Free energy of a sixteen-vertex model on the square lattice

Each edge of the infinite square lattice is empty (0) or carries a bond (1). A vertex has Boltzmann weight 3 with no bond; 1 with one bond; 2 with two bonds at a right angle; and is otherwise forbidden. Bound κ = lim Z^(1/N), where Z sums these weights on a rectangle of N vertices, with the outgoing edges free. The free energy per vertex is −kT ln κ.

Bounds are rounded outwards (lower ones down, upper ones up). Gaps and percentages come from the printed numbers.

Let λₙ and μₙ be the growth factors of Z per row on an open strip and on a cylinder, with rows of n vertices. Building Z column by column instead uses a matrix S that is symmetric, because the weights are mirror symmetric. Rayleigh's principle for S, with half of a strip as trial vector, gives κ^(n−m) ≥ λₙ/λₘ for even m < n, and tr Sⁿ gives κⁿ ≤ μₙ for even n (Calkin–Wilf).

Each growth factor is the top eigenvalue of a transfer matrix T, in which a row stands for the n edges that lead to the next. Rows equivalent under spatial symmetry form one class. Entry (i, j) sums the weights of all rows of class j that can follow one of class i. Rows that are forbidden, or that nothing can follow, are left out.

With no vertices a row is one free edge, so λ₀ = 2.
Strip of 1, on 0, 1: T = [5 5; 5 0], so λ₁ = (5 + 5√5)/2 ≈ 8.0902.
Strip of 2, on 00, 01, 11: T = [17 28 13; 14 13 0; 13 0 0] has the characteristic factor x³ − 30x² − 340x + 2197, so λ₂ ≈ 37.504.
Cylinder of 2, joined both ways round, on 00, 01, 11: T = [11 14 9; 7 9 0; 9 0 0] has the characteristic factor x³ − 20x² − 80x + 729, so μ₂ ≈ 22.127.
Strip of 3, on 000, 001, 010, 011, 101, 111: T = [56 94 32 68 39 33; 47 39 34 33 0 0; 32 68 0 0 33 0; 34 33 0 0 0 0; 39 0 33 0 0 0; 33 0 0 0 0 0] maps (31, 18, 15, 10, 10, 6) to (5176, 2999, 2546, 1648, 1704, 1023), so 1648/10 ≤ λ₃ ≤ 1023/6. Numerically, λ₃ ≈ 167.18.
Cylinder of 3, on 000, 001, 011, 111: T = [36 66 57 13; 22 38 13 0; 19 13 0 0; 13 0 0 0] maps (41, 21, 12, 6) to (3624, 1856, 1052, 533), so 1052/12 ≤ μ₃ ≤ 533/6. Numerically, μ₃ ≈ 88.302.
Strip of 4, on 0000, 0001, 0010, 0011, 0101, 0110, 0111, 1001, 1011, 1111: T = [185 310 220 230 180 100 180 130 190 85; 155 130 205 95 95 90 85 0 0 0; 110 205 100 90 90 0 0 95 85 0; 115 95 90 85 0 0 0 0 0 0; 90 95 90 0 85 0 0 0 0 0; 100 180 0 0 0 0 0 85 0 0; 90 85 0 0 0 0 0 0 0 0; 130 0 190 0 0 85 0 0 0 0; 95 0 85 0 0 0 0 0 0 0; 85 0 0 0 0 0 0 0 0 0] maps (54, 31, 27, 17, 15, 17, 10, 18, 10, 6) to (40400, 23355, 20435, 13030, 11510, 12510, 7495, 13595, 7425, 4590), so 12510/17 ≤ λ₄ ≤ 11510/15. Numerically, λ₄ ≈ 753.05.
Cylinder of 4, on 0000, 0001, 0011, 0101, 0111, 1111: T = [119 292 264 82 188 49; 73 173 94 47 49 0; 66 94 49 0 0 0; 41 94 0 49 0 0; 47 49 0 0 0 0; 49 0 0 0 0 0], so μ₄ ≈ 411.62.

Each eigenvalue lies between a Rayleigh quotient and the largest ratio (Tv)ᵢ/vᵢ of a positive vector (Collatz–Wielandt), and what follows uses those enclosures unrounded, or the exact values. The table skips some odd n, takes the best m, and gives the least gap so far in ln κ over the estimated entropy, Δ ≈ 0.846 per vertex.
n | m | κ ≥ | κ ≤ | gap/Δ | time
1 | 0 | 4.0450 | – | – | <0.01 s
2 | 0 | 4.3303 | 4.7039 | 9.8% | <0.01 s
3 | 2 | 4.4576 | – | 6.4% | <0.01 s
4 | 2 | 4.4809 | 4.5043 | 0.62% | <0.01 s
5 | 4 | 4.4916 | – | 0.33% | <0.01 s
6 | 4 | 4.4933 | 4.4951 | 0.047% | <0.01 s
8 | 6 | 4.49431 | 4.49444 | 0.0034% | <0.01 s
10 | 8 | 4.4943782 | 4.4943881 | 0.00026% | 0.01 s
12 | 10 | 4.49438330 | 4.49438412 | 2.2×10⁻⁵% | 0.05 s
14 | 12 | 4.494383677 | 4.494383747 | 1.8×10⁻⁶% | 0.2 s
16 | 14 | 4.4943837045 | 4.4943837109 | 1.7×10⁻⁷% | 0.8 s

Parity matters here: λ₂/λ₁ = 4.636 exceeds κ and μ₃^(1/3) = 4.453 is below κ. In ln κ, the row n = 4 lies 0.36% of Δ below the best lower bound and 0.26% above the best upper one, whereas the naive λ₄^(1/4) = 5.238 lies 18% above the upper.

Altogether 1.5028285516 ≤ ln κ ≤ 1.5028285531. Averaging each vertex weight independently, like Pauling, gives κ ≈ 4 × 15/16 = 3.7500, whose logarithm lies 21% of Δ below the lower bound.